A one-dimensional mixture of three Bose gases and one Fermi gas with contact repulsion

Spinless particles fill an infinite line, with ħ = 1, total density 1 and pair potentials λc δ(x − x′). We bound the ground-state energy per particle, E, at λ = 0.02, 0.1, 1 and 10.

Species | Density | Mass | c with A | c with B | c with C | c with D
A (boson) | 0.6 | 1 | 2 | 1 | 1 | 4
B (boson) | 0.1 | 1 | 1 | 2 | 1 | 2
C (boson) | 0.2 | 1 | 1 | 1 | 8 | 4
D (fermion) | 0.1 | 1 | 4 | 2 | 4 | –

Bounds on E and e(γ) are rounded outwards (lower ones down, upper ones up). Gaps come from the printed numbers.

A Lieb–Liniger gas of density n, inverse mass μ and coupling g has the energy density μn³e(γ)/2, with γ = g/(μn). Here e rises from γ at weak coupling to π²/3, and is enclosed from its integral equation, at the unrounded γ. The lowest state of any symmetry is bosonic, so this is a lower bound for any set of species that share μ and g. Split H into such pieces, where the μ's of those that hold a species add to at most its 1/mass, and the g's of those that hold a pair to at most its λc. The pieces' energies add to a lower bound. Like fermions never meet, so their coupling counts as ∞.

λ | Piece | n | μ | g | γ | e(γ) ≥ | Energy
0.02 | ABD | 0.8 | 0.24 | 0.02 | 0.104 | 0.09060 | 0.00557
0.02 | ACD | 0.9 | 0.24 | 0.02 | 0.0926 | 0.08119 | 0.00710
0.02 | BCD | 0.4 | 0.097 | 0.02 | 0.515 | 0.3754 | 0.00117
0.02 | CD | 0.3 | 0.13 | 0.04 | 1.03 | 0.6516 | 0.00114
0.02 | C | 0.2 | 0.533 | 0.08 | 0.750 | 0.5104 | 0.00109
0.02 | D | 0.1 | 0.293 | ∞ | ∞ | 3.289 | 0.00048
So E ≥ 0.0165. Unused coupling: AD 0.04.
0.1 | ABCD | 1 | 0.41 | 0.1 | 0.244 | 0.1966 | 0.04030
0.1 | AD | 0.7 | 0.35 | 0.096 | 0.392 | 0.2976 | 0.01786
0.1 | CD | 0.3 | 0.232 | 0.3 | 4.31 | 1.646 | 0.00516
0.1 | A | 0.6 | 0.24 | 0.004 | 0.0278 | 0.02586 | 0.00067
0.1 | B | 0.1 | 0.59 | 0.1 | 1.69 | 0.9391 | 0.00028
0.1 | C | 0.2 | 0.358 | 0.4 | 5.59 | 1.860 | 0.00266
0.1 | D | 0.1 | 0.008 | ∞ | ∞ | 3.289 | 0.00001
So E ≥ 0.0669. Unused coupling: AD 0.204, BD 0.1.
1 | ABCD | 1 | 0.62 | 1 | 1.61 | 0.9074 | 0.2813
1 | AD | 0.7 | 0.38 | 1 | 3.76 | 1.533 | 0.0999
1 | B | 0.1 | 0.38 | 1 | 26.3 | 2.844 | 0.0005
1 | C | 0.2 | 0.38 | 7 | 92.1 | 3.151 | 0.0048
So E ≥ 0.386. Unused coupling: AD 2, BD 1, CD 3.
10 | ABCD | 1 | 1 | 10 | 10.0 | 2.310 | 1.1550
So E ≥ 1.155. Unused coupling: AA 10, AD 30, BB 10, BD 10, CC 70, CD 30.

From above, a group of species shares one Lieb–Liniger wavefunction, with μ averaged over its particles and g over its pairs. Groups that overlap are independent, and add the mean field λc n n′ for each two of their species. Separate domains divide the line; n is then the density inside one, and its energy is weighted by its share.

λ | Group | Domain (share) | n | μ | g | γ | e(γ) ≤ | Energy
0.02 | A | 1 (1) | 0.6 | 1 | 0.04 | 0.0667 | 0.05966 | 0.00644
0.02 | B | 1 (1) | 0.1 | 1 | 0.04 | 0.400 | 0.3030 | 0.00015
0.02 | C | 1 (1) | 0.2 | 1 | 0.16 | 0.800 | 0.5372 | 0.00215
0.02 | D | 1 (1) | 0.1 | 1 | ∞ | ∞ | 3.290 | 0.00165
Mean field adds 0.01080, so E ≤ 0.0212.
0.1 | A | 1 (1) | 0.6 | 1 | 0.2 | 0.333 | 0.2589 | 0.02796
0.1 | B | 1 (1) | 0.1 | 1 | 0.2 | 2.00 | 1.051 | 0.00053
0.1 | C | 1 (1) | 0.2 | 1 | 0.8 | 4.00 | 1.585 | 0.00634
0.1 | D | 1 (1) | 0.1 | 1 | ∞ | ∞ | 3.290 | 0.00165
Mean field adds 0.05400, so E ≤ 0.0905.
1 | AB | 1 (0.83) | 70/83 | 1 | 86/49 | 2.08 | 1.079 | 0.2686
1 | C | 1 (0.83) | 20/83 | 1 | 8 | 33.2 | 2.929 | 0.0170
1 | D | 2 (0.17) | 10/17 | 1 | ∞ | ∞ | 3.290 | 0.0569
Mean field adds 0.1687, so E ≤ 0.512.
10 | ABC | 1 (0.89) | 90/89 | 1 | 1460/81 | 17.8 | 2.667 | 1.2273
10 | D | 2 (0.11) | 10/11 | 1 | ∞ | ∞ | 3.290 | 0.1360
So E ≤ 1.364.

Method | λ = 0.02 | λ = 0.1 | λ = 1 | λ = 10
E ≥, pieces of one species (0.03 s per λ) | 0.0103 | 0.0364 | 0.170 | 0.332
E ≥, pieces of up to two species (0.1 s) | 0.0148 | 0.0565 | 0.291 | 0.657
E ≥, pieces of up to three species (0.2 s) | 0.0165 | 0.0667 | 0.373 | 0.912
E ≥, pieces of up to four species (0.2 s) | 0.0165 | 0.0669 | 0.386 | 1.155
E ≤, all independent | 0.0212 | 0.0905 | 0.711 | 5.733
E ≤, one group | 1.6450 | 1.6450 | 1.645 | 1.645
E ≤, all apart | 0.0465 | 0.1503 | 0.673 | 1.427
E ≤, best grouping | 0.0212 | 0.0905 | 0.512 | 1.364
best gap/upper bound | 22% | 26% | 25% | 15%